A stack of five layers of electrons

Fermions with the Coulomb interaction fill parallel planes, each with density 1/(πr_s²) and a neutralizing background in that plane, with no tunnelling. In Hartree units, we bound the ground-state energy per particle, ε, for d = 0.4, 1.5 and 2.

Layer | Height z | Charge | r_s | Flavours | Principal masses
1 | 0 | −1 | 1.5 | 2 | 1
2 | d | −1 | 1 | 2 | 1
3 | 2d | −1 | 1 | 2 | 1, 5
4 | 3d | −1 | 1.5 | 6 | 0.5
5 | 5d | −1 | 2 | 2 | 2, 8

Bounds on ε are rounded outwards (lower ones down, upper ones up). Gaps and the trial's gain come from the printed numbers.

A layer with ν flavours has kinetic energy at least t = 1/(ν m r_s²), and its Fermi sea has the exchange energy −8/(3π√ν r_s), with m the masses' geometric mean and exchange reduced by the ellipse. From above, each layer is independently a sea, a polarized sea or a crystal (a polarized determinant of Gaussians on a triangular lattice). Let x be its share of the particles.

Layer | Share x | t | Exchange | Best state | Kinetic | Potential
1 | 16/113 | 0.22222 | −0.400 | sea | 0.2222 | −0.4001
2 | 36/113 | 0.50000 | −0.600 | sea | 0.5000 | −0.6002
3 | 36/113 | 0.22361 | −0.577 | polarized | 0.4472 | −0.8157
4 | 16/113 | 0.14815 | −0.231 | sea | 0.1481 | −0.2310
5 | 9/113 | 0.03125 | −0.291 | crystal | 0.0991 | −0.4591
So Σxt = 0.28546 and ε ≤ −0.214.

From below (Onsager, Lieb–Narnhofer), smear each charge of layer i, and its background, over a ball of radius Rᵢ, and let zᵢⱼ be the layers' distances. By Newton's theorem that can only lower repulsion. The smeared energy is positive, once the self-energies 3x/(5R) are added. A sheet's potential is −2πn|z|, so unsmearing the backgrounds costs xᵢ⟨|zᵢⱼ + h − h′| − zᵢⱼ⟩/r_s,j² for each ordered pair of layers, h and h′ being heights in their balls. Within a layer that's 18xR/(35r_s²). For hollow shells 3/5 and 18/35 become 1/2 and 2/3.

d = 0.4 | 1 | 2 | 3 | 4 | 5
R | 0.86 | 0.74 | 0.73 | 0.84 | 1.28
R/r_s | 0.57 | 0.74 | 0.73 | 0.56 | 0.64
self-energy | 0.09879 | 0.25831 | 0.26185 | 0.10114 | 0.03733
own background | 0.02783 | 0.12124 | 0.11961 | 0.02719 | 0.01311
The overlap 2–3 (0.74 + 0.73 > 0.4) costs 0.06491, 1–2 (0.86 + 0.74 > 0.4) costs 0.03595, 3–4 (0.73 + 0.84 > 0.4) costs 0.03430, 1–3 (0.86 + 0.73 > 0.8) costs 0.00572 and 4–5 (0.84 + 1.28 > 0.8) costs 0.00557. The remaining overlaps 1–4, 1–5, 2–4, 2–5 and 3–5 together cost 0.00753. So ε ≥ 0.28546 − 0.75742 − 0.30898 − 0.15398, which certifies −0.935.

d = 1.5 | 1 | 2 | 3 | 4 | 5
R | 1.41 | 1.03 | 1.03 | 1.41 | 2.15
R/r_s | 0.94 | 1.0 | 1.0 | 0.94 | 1.1
self-energy | 0.06025 | 0.18558 | 0.18558 | 0.06025 | 0.02223
own background | 0.04563 | 0.16876 | 0.16876 | 0.04563 | 0.02202
The overlap 1–2 (1.41 + 1.03 > 1.5) costs 0.00278, 3–4 (1.03 + 1.41 > 1.5) costs 0.00278, 2–3 (1.03 + 1.03 > 1.5) costs 0.00097 and 4–5 (1.41 + 2.15 > 3) costs 0.00001. So ε ≥ 0.28546 − 0.51389 − 0.45080 − 0.00654, which certifies −0.686.

d = 2 | 1 | 2 | 3 | 4 | 5
R | 1.57 | 1.07 | 1.07 | 1.57 | 2.16
R/r_s | 1.0 | 1.1 | 1.1 | 1.0 | 1.1
self-energy | 0.05411 | 0.17865 | 0.17865 | 0.05411 | 0.02212
own background | 0.05081 | 0.17531 | 0.17531 | 0.05081 | 0.02212
The overlap 1–2 (1.57 + 1.07 > 2) costs 0.00034 and 3–4 (1.07 + 1.57 > 2) costs 0.00034. The remaining overlap 2–3 costs less than 0.00001. So ε ≥ 0.28546 − 0.48764 − 0.47436 − 0.00069, which certifies −0.678.

ε ≥ | d = 0.4 | d = 1.5 | d = 2
equal shells | −1.011 (R = 0.63) | −0.743 (R = 0.92) | −0.737 (R = 0.98)
unequal shells | −0.993 | −0.723 | −0.715
unequal balls | −0.935 | −0.686 | −0.678
best gap/0.499, the trial's gain over Σxt | 144% | 95% | 93%